Positive kernels for the spin-1 chain with Heisenberg couplings 1/r³, short-range Ising bonds and single-ion anisotropy

Each site n ∈ ℤ has a spin Sₙ of length 1 (ħ = 1), and

H = Σₙ Σᵣ J(r) Sₙ·Sₙ₊ᵣ + Σₙ [0.5 SᶻₙSᶻₙ₊₁ − 0.5 (Sᶻₙ)²],

with J(r) = 1/r³ for every r ≥ 1. Bound the ground-state energy per site, e, with no cut-off on the range.

Bounds are rounded outwards (lower ones down, upper ones up), and each term of a lower bound, such as the self-energy, is rounded down. Gaps and percentages come from the printed numbers.

For a block of ℓ adjacent spins with total spin T, let Q(ℓ) = T² ≥ 0. Summed over positions, it holds each pair at distance r < ℓ with weight 2(ℓ − r), and each Sₙ² with weight ℓ. Since J = 1, 1/8, 1/27, 1/64, 1/125, 1/216, … is convex, the numbers a(ℓ) = [J(ℓ − 1) − 2J(ℓ) + J(ℓ + 1)]/2 are positive: a(4) ≈ 0.00689, a(5) ≈ 0.00213, a(6) ≈ 0.000828, a(7) ≈ 0.000376, …. Per site, the sum of a(ℓ)Q(ℓ) over ℓ ≥ 4 is ½G(0) Sₙ² + Σᵣ G(r) Sₙ·Sₙ₊ᵣ, where G equals J for r ≥ 3 and continues inwards along a straight line, G(2) = 101/1728, G(1) = 23/288 and G(0) = 175/1728. G is called a positive kernel because this operator is nonnegative.

Taking that operator out of H leaves J − G = 265/288 at r = 1 and 115/1728 at r = 2, the short-range terms, and the self-energy −(175/3456) Sₙ² = −175/1728. Apart from that constant, this is the sum of the translates of

K = (265/576) (S₁·S₂ + S₂·S₃) + (115/1728) S₁·S₃ + (1/4) (Sᶻ₁Sᶻ₂ + Sᶻ₂Sᶻ₃) − (1/6) [(Sᶻ₁)² + (Sᶻ₂)² + (Sᶻ₃)²],

and so at least K's lowest level per site. The sectors of K begin at −1.736 for total Sᶻ = 0 (7 states), −2.1072 for ±1 (6), −0.653 for ±2 (3) and 1705/1728 ≈ 0.987 for ±3 (1). So e ≥ −2.1072 − 0.1013 = −2.2085.

A matrix-product state of bond dimension 24, with blocks of over 49 spins bounded piecewise by Cauchy–Schwarz, gives e ≤ −2.098. It has ⟨Q(4)⟩ = 2.21, ⟨Q(5)⟩ = 3.42, ⟨Q(6)⟩ = 2.98, ⟨Q(7)⟩ = 4.18 and ⟨Q(12)⟩ = 5.24. Its Σ a(ℓ)⟨Q(ℓ)⟩ over 4 ≤ ℓ ≤ 49 is 0.029, which is 26% of the gap from −2.098 down to −2.2085.

Using only blocks with ℓ ≥ 6 gives G(0), …, G(4) ≈ 0.0249, 0.0215, 0.0181, 0.0147, 0.01137, so J − G ≈ 0.9785, 0.1069, 0.0223, 0.0043. Sharing each remaining term unevenly among its copies on five spins gives

K = 0.15 S₁·S₂ + 0.35 S₂·S₃ + 0.3285 S₃·S₄ + 0.15 S₄·S₅ − 0.05 S₁·S₃ + 0.2069 S₂·S₄ − 0.05 S₃·S₅ + 0.01115 S₁·S₄ + 0.01115 S₂·S₅ + 0.0043 S₁·S₅ − 0.05 Sᶻ₁Sᶻ₂ + 0.3 Sᶻ₂Sᶻ₃ + 0.3 Sᶻ₃Sᶻ₄ − 0.05 Sᶻ₄Sᶻ₅ + 0.05 (Sᶻ₁)² − 0.2 (Sᶻ₂)² − 0.2 (Sᶻ₃)² − 0.2 (Sᶻ₄)² + 0.05 (Sᶻ₅)².

The lowest sectors of K begin at −2.043 for total Sᶻ = 0, −2.0950 for ±1, −1.692 for ±2 and −1.431 for ±3. So e ≥ −2.0950 − 0.0249 (self-energy) − 0.0002 (rounding of the couplings) = −2.1201.

Below, couplings that fit in a cluster are bounded by minimizing over density matrices with equal left and right marginals. The longer ones are each set to their least value, −2 J(r), or absorbed in a kernel that equals J at those distances. It is the straight line, or an optimized one that may hold any squares of weighted sums of 25 adjacent spins. A gap is the distance to −2.098 as a fraction of that bound's depth below the infinite-temperature energy of −1/3.

spins | ΣJ beyond the cluster | bond by bond | gap | straight line | gap | optimized | gap | its time
3 | 0.077 | −2.283 | 10% | −2.177 | 4.5% | −2.170 | 4.1% | 0.09 s
4 | 0.040 | −2.242 | 8.2% | −2.154 | 3.2% | −2.149 | 2.9% | 0.1 s
5 | 0.024 | −2.154 | 3.2% | −2.116 | 1.0% | −2.114 | 0.91% | 0.4 s

Altogether −2.114 ≤ e ≤ −2.098. The lower bound comes from the table's optimized entry for five spins, by a separate certificate that is not printed. On five spins the optimized kernel leaves a gap of 0.016, 3.5 times smaller than the 0.056 from bounding far bonds one by one. The kernels there, and the uncertified means of Sₙ·Sₙ₊ᵣ, are:

r | J | straight-line G | optimized G | mean with the optimized G | in the trial state
0 | – | 0.0249 | 0.0165 | – | –
1 | 1.0 | 0.0215 | 0.0136 | −1.317 | −1.291
2 | 0.13 | 0.0181 | 0.0109 | 0.916 | 0.919
3 | 0.037 | 0.0147 | 0.0097 | −0.874 | −0.858
4 | 0.016 | 0.0114 | 0.0093 | 0.903 | 0.835